Bounds on the magnetization curve of the mixed-spin (1/2, 1) Heisenberg antiferromagnet on a planar tiling (3.5²; 5⁴; 5⁶), J = (1/2, 1, 1)

Spins 1/2 (A sites) and 1 (B and C sites) sit on an infinite planar tiling with the polygons (3.5²; 5⁴; 5⁶) around its vertices. Its 2D cell has ten sites (A, B1 to B3, C1 to C6), and B1(−1,1) is B1 shifted by (−1,1) cells. Each cell's 18 bonds form three symmetry classes:
class 1, J₁ = 1/2: A–B1, A–B1(−1,1), A–B2, A–B2(0,1), A–B3, A–B3(−1,0) (making a connected net)
class 2, J₂ = 1: B1–C1, B1–C6, B2–C3(−1,0), B2–C4, B3–C2, B3–C5(0,1) (making three-site paths)
class 3, J₃ = 1: C1–C2, C1–C3, C2–C3, C4–C5, C4–C6, C5–C6 (making triangles)
H = Σ J Sᵢ·Sⱼ − h Σ Sᶻᵢ counts each bond once, with ħ = 1. Bound the ground-state energy per site e at every h ≥ 0, and the field h* at which all spins become polarized.

Decimal bounds and ranges are rounded outwards (lower ends down, upper ends up). Gaps come from the rounded bounds.

Let c₁, c₂, c₃ be the mean of ⟨S·S⟩ over each class, and m that of ⟨Sᶻ⟩, which by site letter is m = (1/10)m(A) + (3/10)m(B) + (3/5)m(C). Then e = (3/10)c₁ + (3/5)c₂ + (3/5)c₃ − hm. A piece with total spin T has Tᶻ ≤ T, so any rising line under its levels, plotted against T, is an operator inequality in Tᶻ. Averaged over the piece's symmetry copies, it holds for these means in any state. S₁, S₂, … are a piece's spins as listed, and a sum of spins shares its letter with its quantum number.

The bond A–B1 has levels −1, 1/2 at T = 1/2, 3/2, so c₁ ≥ max[−1, (3/2)m(A) + (3/2)m(B) − 7/4].
The bond B1–C1 has levels −2, −1, 1 at T = 0, 1, 2, so c₂ ≥ max[−2, m(B) + m(C) − 2, 2m(B) + 2m(C) − 3].
The bond C1–C2 likewise gives c₃ ≥ max[−2, 2m(C) − 2, 4m(C) − 3].
(a) On the triangle {C1, C2, C3}, T = S₁+S₂+S₃ gives S₁·S₂ + S₁·S₃ + S₂·S₃ = (1/2)T(T+1) − 3. Its lowest level for each T is −3, −2, 0, 3 at T = 0, 1, 2, 3, and Tᶻ averages to 3m(C). So
  3c₃ ≥ max[−3, 3m(C) − 3, 6m(C) − 4, 9m(C) − 6].
(b) On the four-arm star {B1, A, A(1,−1), C1, C6}, K = S₂+S₃+S₄+S₅ and T = S₁+K give S₁·K = (1/2)T(T+1) − (1/2)K(K+1) − 1. Its lowest level for each T is −2, −3, −4, −1, 3 at T = 0, 1, 2, 3, 4, and Tᶻ averages to 2m(A) + m(B) + 2m(C). So
  2c₁ + 2c₂ ≥ max[−4, 6m(A) + 3m(B) + 6m(C) − 10, 8m(A) + 4m(B) + 8m(C) − 13].
(c) On the two-arm star {B1, C1, C6}, K = S₂+S₃ and T = S₁+K give S₁·K = (1/2)T(T+1) − (1/2)K(K+1) − 1. Its lowest level for each T is −2, −3, −1, 2 at T = 0, 1, 2, 3, and Tᶻ averages to m(B) + 2m(C). So
  2c₂ ≥ max[−3, 2m(B) + 4m(C) − 5, 3m(B) + 6m(C) − 7].

Minimizing e under these, with c₁ ≤ 1/2, c₂ ≤ 1, c₃ ≤ 1, |m(A)| ≤ 1/2, |m(B)| ≤ 1 and |m(C)| ≤ 1, gives a broken line:
h | optimal c₁, c₂, c₃ | optimal m(A), m(B), m(C) | e ≥
0 to 3/2 | −1/2, −3/2, −1 | 1/3, 1/2, 0 | −33/20 − (11/60)h
3/2 to 13/8 | −1/2, −3/2, −5/6 | 1/2, 1/3, 1/6 | −31/20 − (1/4)h
13/8 to 9/4 | −3/5, −7/5, −2/3 | 1/2, 4/15, 1/3 | −71/50 − (33/100)h
9/4 to 3 | −1, −1, −2/3 | −1/6, 2/3, 1/3 | −13/10 − (23/60)h
3 to 4 | −1, −1, −1/3 | 0, 1/2, 1/2 | −11/10 − (9/20)h
4 to 9/2 | −1, −2/3, 0 | 0, 1/2, 2/3 | −7/10 − (11/20)h
9/2 to 81/16 | −5/12, −2/3, 0 | 7/18, 1/2, 2/3 | −21/40 − (53/90)h
81/16 to 36/7 | −1/2, −1/2, 1/4 | 1/3, 1/2, 3/4 | −3/10 − (19/30)h
36/7 to 162/31 | −1/4, −1/4, 3/8 | 5/12, 7/12, 19/24 | −(83/120)h
above 162/31 | 1/2, 1, 1 | 1/2, 1, 1 | 27/20 − (19/20)h
As e is concave in h, and its slope is at least −19/20, only the corners need proof, each by a positive combination of the inequalities. For example:
  h = 0: e = (3/5)c₃ + (3/10)(c₁ + c₂) + (3/10)c₂ ≥ −3/5 − 3/5 − 9/20 = −33/20
  h = 4: e = (1/30)c₁ + (2/15)(2c₁ − 3m(A) − 3m(B)) + (1/5)(c₂ − 2m(B) − 2m(C)) + (3/5)(c₃ − 2m(C)) + (2/5)(c₂ − m(B) − 2m(C)) ≥ −1/30 − 7/15 − 3/5 − 4/5 − 1 = −29/10
  h = 162/31: e = (21/155)(2c₁ − 3m(A) − 3m(B)) + (153/310)(c₂ − 2m(B) − 2m(C)) + (3/5)(c₃ − 3m(C)) + (9/310)(c₁ + c₂ − 4m(A) − 2m(B) − 4m(C)) + (6/155)(2c₂ − 3m(B) − 6m(C)) ≥ −147/310 − 459/310 − 6/5 − 117/620 − 42/155 = −2241/620

Trial states give upper bounds. In the cone state the spins have azimuth 0° at A, 120° at B1, 240° at B2, 240° at B3, 300° at C1, 60° at C2, 180° at C3, 60° at C4, 180° at C5, 300° at C6, advancing by 120° and 240° per cell along the axes, and one polar angle θ. So e ≤ −(39/40) sin²θ + (27/20) cos²θ − (19/20)h cos θ, which is least at cos θ = (19/93)h, up to 1.
State 1 has all spins up: c₁ = 1/2, c₂ = 1, c₃ = 1 and m = 19/20, so e ≤ 27/20 − (19/20)h.

The pieces are added one at a time below. Gaps are relative to 0.975, the size of the trial energy at h = 0. The last column is what the inequalities allow once e is at most the trial energy, before that is rounded.
h | e ≥ from bonds | with (a) | with (b) | with (c) | e ≤ | gap | m over its saturated value
0 | −2.700 | −2.100 | −1.800 | −1.650 | −0.975 (cone) | 69% | ≤ 0.51
1 | −2.750 | −2.150 | −1.850 | −1.834 | −1.072 (cone) | 78% | ≤ 0.64
2 | −2.800 | −2.200 | −2.080 | −2.080 | −1.363 (cone) | 74% | ≤ 0.74
3 | −2.850 | −2.450 | −2.450 | −2.450 | −1.848 (cone) | 62% | 0.06 to 0.84
4 | −3.300 | −2.967 | −2.967 | −2.900 | −2.527 (cone) | 38% | 0.25 to 0.94
5 | −3.775 | −3.550 | −3.484 | −3.470 | −3.400 (state 1) | 7.2% | 0.52 to 1.00

Above h = 162/31 the lower bound equals the polarized state's energy, so h* ≤ 162/31. The cone is lower than that state up to h = 93/19. So 4.894 ≤ h* ≤ 5.226.